Bosons with frustrated hopping on the pyrochlore lattice at fixed chemical potential: moment bootstrap

Each site of the infinite pyrochlore lattice (corner-sharing tetrahedra) holds any number of bosons, n = b†b. A site has 6 neighbours.
H = Σ_⟨ij⟩ (b_i†b_j + h.c.) + 3 Σ n_i(n_i − 1) + ½ Σ n_i.
Bound e, the lowest energy per site over all particle numbers.

Bounds and proved ranges are rounded outwards (lower ends down, upper ends up). Gaps come from the rounded bounds.

For a first lower bound, dropping (b_i + b_j)†(b_i + b_j) ≥ 0 from every bond leaves 3n(n − 1) − (11/2)n on each site. For n = 0, 1, 2, … this convex function starts 0, −11/2, −5, 3/2, so e ≥ −11/2.

Trial states give the upper bounds −0.416 from a mean-field product with ⟨n⟩ = 0.52 and |⟨b⟩| = 0.64; −0.482 from a product of clusters of 4 sites.

The bootstrap works with the moments of a large periodic lattice's ground state, which stays a ground state when averaged over the space group, complex conjugation and the global phase. Let 1 be a neighbour of site 0, and average over the choices. Then
e = ½⟨n⟩ + 3⟨b†²b²⟩ + 6⟨b₀†b₁⟩.
Minimizing this under constraints that the ground state obeys gives a lower bound. For any operators O, the matrix ⟨O†O′⟩ is positive (positivity), and ⟨[H, O]⟩ = 0 (stationarity). As no O can lower the energy, the matrix G(O, O′) = ½⟨O†[H, O′] + O′†[H, O]⟩ is positive too (stability). For example,
G(b, b) = −½⟨n⟩ − 6⟨b†²b²⟩ − 6⟨b₀†b₁⟩
G(b†, b†) = 1/2 + (25/2)⟨n⟩ + 6⟨b†²b²⟩ + 6⟨b₀†b₁⟩
G(n, n) = −6⟨b₀†b₁⟩
G(b², b²) = −7⟨b†²b²⟩ − 12⟨b†³b³⟩ − 12⟨b₀†²b₀b₁⟩
G(b†b², b†b²) = −(13/2)⟨b†²b²⟩ − (37/2)⟨b†³b³⟩ − 6⟨b†⁴b⁴⟩ − 12⟨b₀†²b₀b₁⟩ − 6⟨b₀†³b₀²b₁⟩
G(b†², b†²) = 14 + 100⟨n⟩ + 79⟨b†²b²⟩ + 12⟨b†³b³⟩ + 24⟨b₀†b₁⟩ + 12⟨b₀†²b₀b₁⟩
G(b, b†b²) = −(13/2)⟨b†²b²⟩ − 6⟨b†³b³⟩ − 6⟨b₀†²b₀b₁⟩

The first rung is positivity for the operators 1, b₀², b₀³, and b, b† and n on site 0 and its 6 neighbours. Later rungs add stationarity and stability, which grow with the moments in use, and these groups of operators with their adjoints (not counting any that the first rung has):
hops (12 operators): b_i†b_j, n_j on bonds at site 0
far (36 operators): b within two steps
cubics (62 operators): b_i, n_i b_i, n_i b_j, b_i†b_j² on the hops' bonds
pairs (25 operators): b_i², b_i b_j there
quartics (37 operators): b_i†²b_i², b_i†²b_i b_j, n_i n_j there
integers: ⟨O†(n₀ − m)(n₀ − m − 1)O′⟩ is positive, for m = 0…3 and O of degree 2 or less
Each dual certificate is checked in interval arithmetic. Its residual is controlled by a priori bounds ⟨b†ᵏbᵏ⟩ ≤ 2.0, 2.0, 2.8, 4.3, … for k = 1, 2, …, which follow from G(bᵏ, bᵏ) ≥ 0.

Each row keeps the earlier constraints. Where there was a choice, the first column shows the gap that each candidate would leave, and the best was taken. Gaps to −0.482 are relative to the size of the best trial state's hopping energy, which is 0.907.
gap if added | added | moments | largest matrix | e ≥ | gap | seconds (other candidates excluded)
– | first rung | 9 | 8 | −1.501 | 112% | 0.03
– | stationarity and stability | 16 | 8 | −1.501 | 112% | 0.03
hops 73%, far 112%, cubics 38%, pairs 112%, quartics 112%, integers 112% | cubics | 67 | 38 | −0.826 | 38% | 0.08
hops 38%, far 37%, pairs 37%, quartics 38%, integers 35% | integers | 115 | 38 | −0.795 | 35% | 0.1
hops 35%, far 33%, pairs 34%, quartics 34% | far | 199 | 56 | −0.785 | 33% | 0.3
hops 33%, pairs 33%, quartics 33% | quartics | 235 | 56 | −0.783 | 33% | 0.4
hops 31%, pairs 33% | hops | 706 | 57 | −0.765 | 31% | 3
– | pairs | 706 | 57 | −0.763 | 31% | 5
The last rung has 68 stationarity equations. Its gap is 66% without stability, 38% without cubics, 33%* without quartics, 33% without hops, 32% without integers, 32% without far and still 31% without stationarity or without pairs. An asterisk means that the solver stalled short of the optimum, and the entry is the best that was certified with those constraints or some of them.

Some optimal moments of the first and last rungs follow. They are uncertified, and quantities at an optimum use their unrounded values. Extremizing a moment on the last rung, with the energy held below the best trial state's, proves a range for it. A dash marks a first-rung moment that isn't in e, or a range that wasn't calculated.
moment | first rung | last rung | proved range
⟨n⟩ | 1.00 | 0.66 | 0.35 to 1.00
⟨b†²b²⟩ | 0.00 | 0.04 | −0.01 to 0.15
⟨b₀†b₁⟩ | −0.33 | −0.20 | −0.27 to −0.11
⟨n₀n₁⟩ | – | 0.395 | –
⟨b†³b³⟩ | – | 0.002 | –
At the last optimum, G(b, b†b²)² ≤ G(b, b) G(b†b², b†b²) reads 0.0543² ≤ 0.641 × 0.155. The bounds leave open whether the density is exactly 1. Maximizing e under the same constraints, with no trial state, gives e ≤ −0.071. In all, −0.763 ≤ e ≤ −0.482. Fitted to the last rung's moments, the operator A ≈ b₀ − 2.07n₀b₀ + 0.48 Σ_j b_j − 0.47n₀ Σ_j b_j + 0.45 Σ_j n_j b_j has ⟨A†A⟩ = 6.9×10⁻⁶ before rounding, against 0.66 for its first term alone, so its square is a nearly tight constraint.

With stationarity, stability, cubics, integers and far added, at other chemical potentials:
coefficient of Σ n | e ≥ | trial state's e | ⟨n⟩
−1 | −2.20 | −1.60 | 0.60 to 1.21
−5/2 | −3.75 | −3.08 | 0.80 to 1.47